Band bottom of an orthorhombic array of antidots with space group Pbam

A particle in the infinite continuum has H = −∇²/(4π²) + V. The cell is spanned by perpendicular vectors of lengths 1, 1.25 and 1.5. With centres in fractional coordinates, V = 2.5 in balls of radius 0.2 centred at (0.15, 0.7, 0.2), (0.15, 0.7, 0.8), (0.35, 0.2, 0.2), (0.35, 0.2, 0.8), (0.65, 0.8, 0.2), (0.65, 0.8, 0.8), (0.85, 0.3, 0.2) and (0.85, 0.3, 0.8); and V = 0 elsewhere. Bound its least energy E₀.

Bounds are rounded outwards (lower ones down, upper ones up), and each term in a sum's upper bound is rounded up. Percentage widths come from the printed numbers.

The balls fill f = 8×(4π/3)×0.2³/1.875 ≈ 0.142977 of the cell. So ⟨V⟩ ≈ 0.3574, its variance is σ² ≈ 0.7658, and 0 ≤ E₀ ≤ 0.358. Wave vectors are listed in the reciprocal basis, so exp(2πi G·r) is periodic for integers G = (h, j, l), and |G|² = h² + 0.64j² + (4/9)l². The ground state is periodic, and every wave but the constant has kinetic energy t = |G|² ≥ 4/9. Temple's bound is ⟨V⟩ − σ²/(4/9 − ⟨V⟩) ≥ −8.45, no better than min V. Capping all those t at 4/9 lowers H to 4/9 + V minus 4/9 times the projector on the constant. So E is a lower bound if 4/9 + V − E is positive, with harmonic mean at least 4/9. At E = 0.054 that mean is 1/(0.142977/(4/9 + 2.446) + 0.857023/(4/9 − 0.054)) ≈ 0.4455.

The Fourier coefficients are V(G) = V f F S, where F = 3(sin x − x cos x)/x³ at x = 2π|G| × radius, and S is the mean of exp(−2πi G·r) over the centres. Let w sum |V(G)|² over a set of equivalent G, so that by Parseval the w total σ². Among the first shells, it vanishes for (0, 1, 0), (1, 0, 0), (0, 1, 1) and (1, 0, 1). Off the constant, H ≥ t, so by the Schur complement any E below 4/9 with Σ w/(t − E) ≤ ⟨V⟩ − E is a lower bound. Try E = −0.012, with F and w calculated from unrounded values:

G | count | t | x | F | S | w | w/(t + 0.012) ≤
(0, 0, 1) | 2 | 4/9 | 0.84 | 0.932 | 0.309 | 0.021175 | 0.0464
(1, 1, 0) | 4 | 1.64 | 1.61 | 0.764 | −0.182 | 0.00984 | 0.0060
(0, 0, 2) | 2 | 16/9 | 1.68 | 0.746 | −0.809 | 0.09307 | 0.0521
(1, 1, 1) | 8 | 469/225 | 1.81 | 0.707 | −0.056 | 0.00161 | 0.0008

The remaining 0.6401, or 84% of σ², has t ≥ 544/225 and adds at most 0.2635. The total, 0.3688, is under ⟨V⟩ − E ≥ 0.3694, so E₀ ≥ −0.012, which is worse than 0.054, and even than min V.

Now keep all waves below t = Λ, and write [g] for a function's matrix in them. Schur's bound subtracts ([V²] − [V]²)/(Λ − E) from [V]. Capping the kinetic energy at Λ replaces [V] by [1/(Λ + V − E)]⁻¹ − Λ + E, since a positive g is at least [1/g]⁻¹. Either way, E is a lower bound if t plus that matrix has no eigenvalue below E.

waves | Λ | Ritz (upper) | Schur | capped | width/(⟨V⟩ − E₀) | time
1 | 4/9 | 0.36 | −0.48 | 0.05 | 209% | 4 ms
15 | 1.64 | 0.29 | −0.08 | 0.13 | 108% | 5 ms
51 | 3.56 | 0.235 | 0.154 | 0.183 | 35% | 10 ms
151 | 7.20 | 0.212 | 0.196 | 0.199 | 8.8% | 26 ms
405 | 13.8 | 0.2107 | 0.2036 | 0.2045 | 4.2% | 0.2 s
961 | 25.3 | 0.2093 | 0.2067 | 0.2068 | 1.7% | 1.9 s

So 0.2068 ≤ E₀ ≤ 0.2093. The table's percentages take ⟨V⟩ − E₀ as 0.1481. From 151 waves on, the width falls about as Λ^−1.3. The Ritz state has kinetic energy 0.095, and 4.6% of its weight in the balls, which fill 14%.

Second-order perturbation theory has Σw/t ≈ 0.0476 + 0.0060 + 0.0524 + 0.0008, plus at most 0.2648. Its energy, in [−0.015, 0.251], isn't placed on either side of E₀ by these bounds.

At other strengths:

V scaled by | ⟨V⟩ | capped, one wave | E₀ from 405 waves
−1 | −0.357 | −2.131 | [−0.681, −0.655]
0.25 | 0.089 | 0.038 | [0.0765, 0.0773]
1 | 0.357 | 0.054 | [0.2045, 0.2107]
4 | 1.430 | 0.061 | [0.329, 0.355]